Boundary terms in a cluster bound for the Hubbard model on the Laves graph at n = 1

Spin-½ electrons move on an infinite three-dimensional lattice with sites A, B, C and D in each cell. Each cell's bonds, with the far end's cell offset in brackets, are A–B, A–C, A–D, B–C(1,0,0), C–D(0,1,0), D–B(0,0,1). Each site has three bonds.

  H = −Σ_bonds t T_ij + Σ_sites (U/2) q_i²,

with T_ij = Σ_σ (c†_iσ c_jσ + h.c.) and q_i = n_i − 1. Here t = 1 and U = 4. There is n = 1 electron per site, and e is the ground-state energy per site.

Take the cluster B000 A100 B100 C100 D100 D110, with sites numbered 1 to 6 in that order. Sites are named by position, so B100 is site B of cell (1,0,0). Which equalities between the means of equivalent operators raise its lower bound on e most, starting from equal weights?

Bounds are rounded outwards (lower ones down, upper ones up). Gaps and percentages come from the printed numbers.

Averaging a ground state over the lattice's symmetries keeps its energy and gives equivalent terms equal means. All sites are equivalent. So if a cluster operator h has the same total coefficient, for each type of term, as one cell of H, then 4e = ⟨h⟩, which is at least the lowest level λ of h over all sectors of particle number and Sᶻ. Particle–hole symmetry makes a chemical potential unnecessary. A cluster's means refer to the lowest state of h, or to a mixture if there are several. The cluster has the bonds 14 23 24 25 46. Equal weights give
  h = −1.2(T_14 + T_23 + T_24 + T_25 + T_46) + (4/3)(q_1² + q_2² + q_3² + q_4² + q_5² + q_6²),
and e ≥ −1.1480. The largest sector has 400 states. Some of the means that should agree are (uncertified)
  q_1² 0.193, q_2² 0.350;
  T_14 1.191, T_24 0.701.

Upper bounds come from trial states. Uncorrelated sites, filled at random so as to minimize just the on-site terms, have energy 0. A Hartree–Fock state in a doubled cell (local spins up to 0.34, hardly any net spin) gives e ≤ −0.6642. Separate rods holding 5/6 of the bonds, in matrix-product states of bond dimension 50, give e ≤ −0.5573. A gap is the distance from a lower bound to −0.6642, relative to the energy 0.6642 gained over the uncorrelated sites.

If operators F and G are equivalent in the lattice, a multiple of F − G may be added to h, and the best one forces ⟨F⟩ = ⟨G⟩. Below, operators are averaged over the permutations generated by (3 5) and (1 3)(2 4)(5 6). We write S_i for the spin at i, P_ij = c†_i↑ c†_i↓ c_j↓ c_j↑ + h.c., X_ij = Σ_σ (c†_iσ c_jσ + h.c.)(n_i,−σ − ½), Y_ij = Σ_σ (c†_iσ c_jσ + h.c.)(n_i,−σ − n_j,−σ)² and R_kij = c†_k↑ c†_k↓ (c_i↓ c_j↑ + c_j↓ c_i↑) + h.c. For the five types of operator whose means disagree most, among simple ones on up to three orbitals, imposing just the most violated relation gives
  Y_14 − Y_24, with mean 0.547: e ≥ −1.1093;
  T_14 − T_24, with mean 0.490: e ≥ −1.1176;
  q_2² T_14 − q_1² T_24, with mean 0.290: e ≥ −1.0286;
  S_2·S_4 − S_1·S_4, with mean 0.193: e ≥ −1.1069;
  q_2² − q_1², with mean 0.157: e ≥ −1.0404.
Each step below makes such trials and keeps the best, reoptimizing all coefficients. An arrow is a translation, and ~ another symmetry.
step | F | G | their sites | ⟨F⟩, ⟨G⟩ before | both after | lower bound | its rise as a share of the starting gap
1 | q_2² T_14 | q_1² T_24 | A100 B000 C100 ~ B000 A100 C100 | 0.403, 0.113 | 0.255 | −1.0286 | 25%
2 | X_16 | X_12 | B000 D110 ~ B000 A100 | 0.154, −0.085 | 0.037 | −0.9828 | 9.5%
3 | q_1² S_4·S_6 | q_2² S_1·S_4 | B000 C100 D110 ~ A100 B000 C100 | −0.021, −0.068 | −0.060 | −0.9540 | 6.0%
4 | S_2·S_4 | S_1·S_4 | A100 C100 ~ B000 C100 | −0.149, −0.258 | −0.220 | −0.9430 | 2.3%
5 | R_234 | R_235 | A100 B100 C100 ~ A100 B100 D100 | 0.214, 0.174 | 0.197 | −0.9390 | 0.8%
6 | R_216 | R_126 | A100 B000 D110 ~ B000 A100 D110 | 0.008, −0.025 | −0.022 | −0.9354 | 0.7%
7 | q_1² q_2² | q_1² q_6² | B000 A100 ~ B000 D110 | 0.092, 0.079 | 0.092 | −0.9342 | 0.2%
8 | P_12 | P_16 | B000 A100 ~ B000 D110 | −0.008, −0.028 | −0.010 | −0.9322 | 0.4%
9 | q_1² S_2·S_4 | q_2² S_1·S_4 | B000 A100 C100 ~ A100 B000 C100 | −0.049, −0.059 | −0.058 | −0.9298 | 0.5%

At step 2 the largest mismatch, 0.274 between Y_14 and Y_24, would have gained 0.0118, against 0.0458 for the one kept. Steps 1, 2, 3, 4, 5, 6, 7, 8 and 9 bring in operators that h did not contain. Rounded to three decimals, the final certificate adds to h
  1.554(q_2² T_14 − q_1² T_24) − 0.105(X_16 − X_12) + 4.262(q_1² S_4·S_6 − q_2² S_1·S_4) + 0.843(S_2·S_4 − S_1·S_4) + 0.87(R_234 − R_235) + 0.723(R_216 − R_126) + 0.884(q_1² q_2² − q_1² q_6²) + 0.791(P_12 − P_16) + 1.726(q_1² S_2·S_4 − q_2² S_1·S_4).
With 0, 1, 2, … electrons the lowest levels are about 8.00, 3.11, −1.76, −2.62, −3.719, −3.717, −3.719, −3.717, −3.719, −2.62, −1.76, 3.11, 8.00. The proved minimum gives e ≥ −3.7194/4 ≥ −0.9299. A separate certificate, not shown, has less rounded coefficients, and its own minimum over all particle numbers gives −0.9298.

Optimizing the weights of H's terms imposes 2 relations and gives −0.9617. Whole families, with S_ij = ½ c†_i σ c_j + h.c. (σ being the Pauli matrices), add to that:
family | more relations | lower bound | share of that gap closed
+ q_k² S_i·S_j | 4 | −0.9414 | 6.8%
+ X_ij | 2 | −0.9454 | 5.5%
+ S_i·S_j | 2 | −0.9464 | 5.1%
+ P_ij | 2 | −0.9474 | 4.8%
+ q_i q_j | 2 | −0.9492 | 4.2%
+ q_k² T_ij | 2 | −0.9495 | 4.1%
+ R_kij | 2 | −0.9543 | 2.5%
+ q_k T_ij | 2 | −0.9558 | 2.0%
+ q_i² q_j² | 2 | −0.9573 | 1.5%
+ S_k·S_ij | 2 | −0.9581 | 1.2%
+ Y_ij | 1 | −0.9595 | 0.7%
+ the families on up to two orbitals together | 11 | −0.9317 | 10%
+ the families on up to three orbitals together | 23 | −0.9284 | 11%
The first eight families' largest mismatches at the optimized weights are q_1² S_4·S_6 0.003 against q_1² S_2·S_4 −0.058; X_16 0.175 against X_12 −0.009; S_1·S_6 0.135 against S_1·S_2 0.047; P_12 −0.009 against P_16 −0.107; q_1 q_2 −0.009 against q_1 q_6 −0.107; q_1² T_24 0.296 against q_1² T_46 0.207; R_216 −0.018 against R_126 −0.050; q_2 T_16 −0.018 against q_1 T_26 −0.050.
The last row took 0.7 s from a warm start, and the nine chosen relations reach 99.4% of its gain over their starting point.

The gap 0.2642 of the best bound splits among the terms of H by the difference of their uncertified means:
term | coefficient per site | mean in the bound | in the best trial state | part of the gap
q_i² | 2 | 0.3006 | 0.2629 | −0.075
T_ij | −1.5 | 1.0197 | 0.7934 | 0.339

Result: −0.9284 ≤ e ≤ −0.6642, a gap of 40%. The lower bound comes from adding the families on up to three orbitals together, by a separate certificate that is not shown.